Handy–Bessis bounds for a symmetric top in the potential 30 cos²θ, with M = 3 and K = 1

A symmetric top, whose axis is at an angle θ to a field, has H = J² + V with V = 30 cos²θ. Energies are in units of the rotational constant B, and leave out the constant (A − B)K². The angular momentum is M = 3 about the field and K = 1 about the axis, and J is not truncated. Bound the lowest level of this sector, E₀.

Bounds, including derived ones, are rounded outwards (lower ones down, upper ones up). Widths and widening factors come from the printed numbers.

Let z = cos θ, with a prime for d/dz. The lowest state has no node, so μₜ = ∫zᵗ Gψ dz, with G = (1 − z) (1 + z)², are the moments of a positive measure. For a test function Gh, (H − E)Gh = GR with
  R = (z² − 1)h″ + (8z − 2)h′ + (30z² + 12 − E)h.
At E = E₀, ∫GRψ dz = 0. Taking h = zᵗ gives
  30μₜ₊₂ + [(t + 3)(t + 4) − E]μₜ − 2tμₜ₋₁ − t(t − 1)μₜ₋₂ = 0
With μ₀ = 1, in terms of E and μ₁,
  μ₂ = (−12 + E)/30
  μ₃ = (2 − 20μ₁ + Eμ₁)/30
  μ₄ = (420 − 42E + E² + 120μ₁)/900
  μ₅ = (−156 + 8E + 1020μ₁ − 62Eμ₁ + E²μ₁)/900
  μ₆ = (−27360 + 3132E − 98E² + E³ − 11520μ₁ + 360Eμ₁)/27000

Their Hankel matrix must be positive, also when weighted by 1 − z². For instance,
  μ₂ − μ₁² = (−12 + E − 30μ₁²)/30 ≥ 0
  μ₂μ₄ − μ₃² = (−5160 + 924E − 54E² + E³ + 960μ₁ − 12000μ₁² + 1200Eμ₁² − 30E²μ₁²)/27000 ≥ 0
Where that fails, some h has R > 0, which the integral above forbids at E₀. At E = 13,
  h = −z² − 10z + 17
  h′ = −2z − 10
  h″ = −2
  R = −30z⁴ − 300z³ + 493z² − 66z + 5
R is positive for −1 < z < 1, with minimum 2.7 at z ≈ 0.0717. As h > 0 too, the local energy E + R/h exceeds E, and E₀ > 13 (Barta).
At E = 15.1,
  h = z⁴ + 0.7z³ − 2z² − 0.8z + 1.78
  h′ = 4z³ + 2.1z² − 4z − 0.8
  h″ = 12z² + 4.2z − 4
  R = 30z⁶ + 21z⁵ − 19.1z⁴ − 13.17z³ + 7.4z² − 0.12z + 0.082
R is positive for −1 < z < 1, with minimum 0.082 at z ≈ 0.00829. Also h > 0, so E₀ > 15.1.
At E = 18,
  h = z² + 0.3z − 1
  h′ = 2z + 0.3
  h″ = 2
  R = 30z⁴ + 9z³ − 18z² − 3.4z + 3.4
R is positive for −1 < z < 1, with minimum 0.20 at z ≈ 0.496. Here h changes sign at z ≈ 0.861. Kept only where h < 0, so that hR < 0, the test function is a trial state of energy below E, so E₀ < 18.
At E = 15.44,
  h = z⁶ + z⁵ − 3.4z⁴ − 2.5z³ + 6.3z² + 2.17z − 4.937
  h′ = 6z⁵ + 5z⁴ − 13.6z³ − 7.5z² + 12.6z + 2.17
  h″ = 30z⁴ + 20z³ − 40.8z² − 15z + 12.6
  R = 30z⁸ + 30z⁷ − 27.44z⁶ − 30.44z⁵ + 11.096z⁴ + 5.9z³ − 0.582z² − 0.3048z + 0.04328
R is positive for −1 < z < 1, with minimum 0.0074 at z ≈ 0.154. Here h < 0, so the local energy E + R/h is below E, and E₀ < 15.44.
The table has the best bounds found as more moments are used, each with an exactly checked h. Diagonalization guides the search for E. The interval's width is relative to the first excitation energy in this sector, E₁ − E₀ ≈ 12.3.

moments up to | matrix size | E₀ | width | seconds
z² | 2 | [11.9, 42.1] | 2.5 | 0.02
z⁴ | 3 | [13.5, 17.3] | 0.31 | 0.03
z⁶ | 4 | [15.22, 15.72] | 0.041 | 0.05
z⁸ | 5 | [15.393, 15.432] | 0.0032 | 0.05
z¹⁰ | 6 | [15.4127, 15.4148] | 1.7×10⁻⁴ | 0.05
z¹² | 7 | [15.413678, 15.413761] | 6.7×10⁻⁶ | 0.06
z¹⁴ | 8 | [15.4137184, 15.4137209] | 2.0×10⁻⁷ | 0.07

With moments up to z⁶: leaving out the matrix weighted by 1 − z² widens the interval to [15.22, 16.0], by a factor of 1.6.

E₀ is concave in the coefficient of z² in V, with slope ⟨z²⟩. The same method gives E₀ ≥ 15.1584 at 27 and E₀ ≥ 15.658434 at 33. The chords to E₀ ≤ 15.4137209 at 30 put ⟨z²⟩ in [0.0815, 0.0852], and diagonalization gives 0.0833.

Perturbation theory about the free top multiplies its lowest state by 1 + h₁ + h₂ + …, with
  h₁ = (−5z − 10z²)/6
  h₂ = (3175z + 3200z² + 5400z³ + 5400z⁴)/4752
Its partial sums, of the terms as rounded, compare with the best bounds on E₀ as follows.

order | energy term | sum | (sum − nearer bound)/(E₁ − E₀)
0 and 1 | 17 | 17.0000 | 0.13
2 | −2125/792 ≈ −2.6831 | 14.3169 | −0.089
3 | ≈ 1.6609 | 15.9778 | 0.046
4 | ≈ −0.6006 | 15.3772 | −0.0030
5 | ≈ −0.2630 | 15.1142 | −0.024
6 | ≈ 0.6305 | 15.7447 | 0.027

Let E* be the lowest level for M = 4. With test functions (1 − z)^(3/2) (1 + z)^(5/2) h,
  R = (z² − 1)h″ + (10z − 2)h′ + (30z² + 20 − E)h
  30μₜ₊₂ + [(t + 4)(t + 5) − E]μₜ − 2tμₜ₋₁ − t(t − 1)μₜ₋₂ = 0
  μ₂ = (−20 + E)/30
  μ₃ = (2 − 30μ₁ + Eμ₁)/30
  μ₄ = (900 − 62E + E² + 120μ₁)/900
At E = 22.8,
  h = z⁴ + 0.6z³ − 2.2z² − 0.67z + 2.04
  h′ = 4z³ + 1.8z² − 4.4z − 0.67
  h″ = 12z² + 3.6z − 4.4
  R = 30z⁶ + 18z⁵ − 16.8z⁴ − 8.18z³ + 3.36z² + 0.376z + 0.028
R is positive for −1 < z < 1, with minimum 0.011 at z ≈ 0.485. Also h > 0, so E* > 22.8.
At E = 23.2,
  h = −z⁴ − 10z³ + 20z² + 5z − 16.6
  h′ = −4z³ − 30z² + 40z + 5
  h″ = −12z² − 60z + 40
  R = −30z⁶ − 300z⁵ + 551.2z⁴ − 170z³ − 50z² + 14z + 3.12
R is positive for −1 < z < 1, with minimum 0.60 at z ≈ −0.183. Here h changes sign at z ≈ −0.866, so E* < 23.2.
Moments up to z¹⁴ put E* in [22.9088150, 22.9088158], and E* − E₀ in [7.4950941, 7.4950974].